Bounds on the spin states of a tetrahedron of two-orbital ions with five electrons

The cluster has eight orbitals and five electrons, with model parameters in eV:
- ions A, B, C and D: orbitals a and b at ε = 0; U = 4, J = 0.8
Each atom has Σ εᵢnᵢ + U Σ nᵢ↑nᵢ↓, plus Kanamori's (U − 5J/2)nᵢnⱼ − 2J Sᵢ·Sⱼ + J(c†ᵢ↑c†ᵢ↓cⱼ↓cⱼ↑ + h.c.) for each pair of its orbitals. The hopping −t Σσ (c†ᵢσ cⱼσ + h.c.) has t = 0.8 for A(a)–B(a), B(a)–C(a), C(a)–D(a), A(a)–D(a), A(a)–C(a) and B(a)–D(a); t = 0.4 for A(b)–B(b), B(b)–C(b), C(b)–D(b), A(b)–D(b), A(b)–C(b) and B(b)–D(b).

E(S) is this finite model's lowest energy with total spin S, measured from 1.6 eV, the rounded minimum without hopping. Which spin is lowest, and how much of the Hilbert space does a proof need?

Bounds are rounded outwards (lower ones down, upper ones up, after a tiny safety margin that can shift even round values). Unless stated otherwise, differences and percentages come from the printed numbers.

Write n(s) for an atom with n electrons and spin s. The atomic multiplets used below are
- A, B, C and D: 0(0) at 0; 1(1/2) at 0; 2(1) at 1.6; 2(0) at 3.2 and 4.8; 3(1/2) at 8; 4(0) at 16

Sort the states of spin S into classes by the multiplet on each atom, merging classes that differ by a symmetry of the bond pattern. If a state's parts have lengths xₖ, then ⟨H⟩ ≥ Σ fₖxₖ² − 2Σ τₖₗxₖxₗ, where fₖ is class k's atomic energy and τₖₗ, for l < k, is the norm of the hopping between two classes. So this comparison matrix's lowest eigenvalue bounds E(S) from below. H also conserves the parity of the electron count in each of {A(a), B(a), C(a), D(a)} and {A(b), B(b), C(b), D(b)}, so each parity sector can have its own matrix, and E(S) is at least the least of their bounds. Numerically a lowest state lies in (even, odd) for S = 1/2 and 3/2 and (odd, even) for S = 5/2. There the matrix has 14 classes for S = 1/2, eight classes for S = 3/2 and two classes for S = 5/2. Hopping within a class lowers f by the amount shown.

class | A B C D | f | τ to earlier rows, S = 1/2 | τ to earlier rows, S = 3/2 | τ to earlier rows, S = 5/2 | x² at the bound, S = 1/2 | true weight
1 | 2(1) 1(1/2) 1(1/2) 1(1/2) | 0 | 1.36 within | 1.71 within | 2.40 within | 0.314 | 0.489
2 | 2(0) 1(1/2) 1(1/2) 1(1/2) | 1.6 | 1.81 to 1, 1.20 within | 1.54 to 1, 1.80 within | no such state | 0.147 | 0.128
3 | 2(1) 2(1) 1(1/2) 0(0) | 1.6 | 2.02 to 1, 1.48 within | 1.90 to 1, 1.41 within | 2.08 to 1, 1.20 within | 0.106 | 0.204
4 | 2(0) 1(1/2) 1(1/2) 1(1/2) | 3.2 | 1.31 to 1, 1.02 to 2, 1.00 within | 1.26 to 1, 1.15 to 2, 1.00 within | no such state | 0.058 | 0.034
5 | 2(1) 2(0) 1(1/2) 0(0) | 3.2 | 1.53 to 1, 1.47 to 2, 0.894 to 3, 1.31 within | 1.53 to 1, 1.50 to 2, 1.00 to 3, 1.56 within | no such state | 0.107 | 0.050
6 | 2(0) 2(0) 1(1/2) 0(0) | 4.8 | 2.05 to 2, 1.10 to 5, 1.26 within | no such state | no such state | 0.032 | 0.018
7 | 2(1) 2(0) 1(1/2) 0(0) | 4.8 | 1.50 to 1, 0.400 to 3, 1.47 to 4, 0.447 to 5, 1.22 within | 1.50 to 1, 0.447 to 3, 1.50 to 4, 0.447 to 5, 1.35 within | no such state | 0.050 | 0.008
8 | 2(0) 2(0) 1(1/2) 0(0) | 6.4 | 1.50 to 2, 1.50 to 4, 0.693 to 5, 0.632 to 6, 0.775 to 7, 1.37 within | no such state | no such state | 0.033 | 0.002
9 | 3(1/2) 1(1/2) 1(1/2) 0(0) | 6.4 | 1.60 to 1, 1.10 to 2, 1.92 to 3, 0.849 to 4, 1.40 to 5, 1.34 to 6, 1.28 to 7, 1.50 to 8, 1.60 within | 1.26 to 1, 1.10 to 2, 1.70 to 3, 0.849 to 4, 1.77 to 5, 1.47 to 7, 1.20 within | no such state | 0.120 | 0.060
10 | 2(0) 2(0) 1(1/2) 0(0) | 8 | 1.85 to 4, 0.980 to 7, 0.632 to 8, 0.917 to 9, 0.600 within | no such state | no such state | 0.006 | 0.002
11 | 3(1/2) 2(1) 0(0) 0(0) | 8 | 0.800 to 3, 0.894 to 5, 0.800 to 7, 1.70 to 9, 0.200 within | 0.894 to 3, 0.894 to 5, 0.800 to 7, 1.70 to 9, 0.400 within | no such state | 0.010 | 0.003
12 | 3(1/2) 2(0) 0(0) 0(0) | 9.6 | 1.39 to 5, 1.26 to 6, 0.800 to 8, 1.79 to 9, 0.775 to 11, 0.600 within | no such state | no such state | 0.010 | 0.001
13 | 3(1/2) 2(0) 0(0) 0(0) | 11.2 | 1.39 to 7, 0.894 to 8, 1.79 to 9, 0.566 to 10, 0.693 to 11, 0.447 to 12, 0.200 within | no such state | no such state | 0.005 | 0.0004
14 | 4(0) 1(1/2) 0(0) 0(0) | 14.4 | 1.83 to 9, 0.980 to 11, 0.632 to 12, 0.283 to 13, 0.800 within | no such state | no such state | 0.002 | 0.0006

With their entries unrounded, the matrices' lowest eigenvalues are at least −6.816, −5.935 and −3.506. Next, keep all states below a cut in f. Alone they give an upper bound. Keeping their coupling to the rest, whose own block is replaced by floors from its comparison matrix, gives a lower bound. For S = 1/2 the cuts keep 96, 272, 576 and 960 of 1008 states. The last row is a verified diagonalization, and the others took 3.2 s in all.

method | E(1/2) | E(3/2) | E(5/2)
classes by charge alone | ≥ −5.530 | ≥ −4.956 | ≥ −3.506
classes by multiplet | ≥ −7.115 | ≥ −6.320 | ≥ −3.506
classes by multiplet and parity | ≥ −6.816 | ≥ −6.086 | ≥ −3.506
cut at 1 eV | [−6.502, −1.599] | [−5.047, −1.999] | [−2.401, −2.399]
cut at 3 eV | [−5.648, −3.116] | [−4.098, −2.730] | [−2.401, −2.399]
cut at 6 eV | [−4.754, −3.687] | [−3.675, −3.172] | [−2.401, −2.399]
cut at 10 eV | [−4.346, −4.327] | [−3.594, −3.593] | [−2.401, −2.399]
all states | [−4.3445, −4.3444] | [−3.5932, −3.5931] | [−2.4001, −2.3999]

For S = 1/2 the multiplet bound in the sector shown misses the last row's upper end by 2.4716 eV, or 57% of |E(1/2)|, which measures the gain from hopping. Making the true state's couplings between classes all negative accounts for <0.1% of the unrounded slack; that part is interference around loops of classes. Finer classes needn't help: for S = 1/2 and 3/2, splitting the charge classes by multiplet lowers the bound. The ground state is a doublet, and the quartet is 751.2 to 751.4 meV higher. Given its upper bound, the rows down to the cut at 3 eV already exclude the other spins shown.

With every hopping scaled, the bound by multiplet and parity and a numerical eigenvector give these brackets.

factor | E(1/2) | E(3/2) | E(5/2) | width/|E(1/2)|
0.25 | [−0.832, −0.621] | [−0.887, −0.574] | [−0.733, −0.599] | 34%
0.5 | [−2.452, −1.679] | [−2.385, −1.435] | [−1.614, −1.199] | 46%
1.5 | [−11.685, −7.323] | [−10.091, −5.979] | [−5.452, −3.599] | 60%
2 | [−16.724, −10.450] | [−14.199, −8.454] | [−7.414, −4.799] | 60%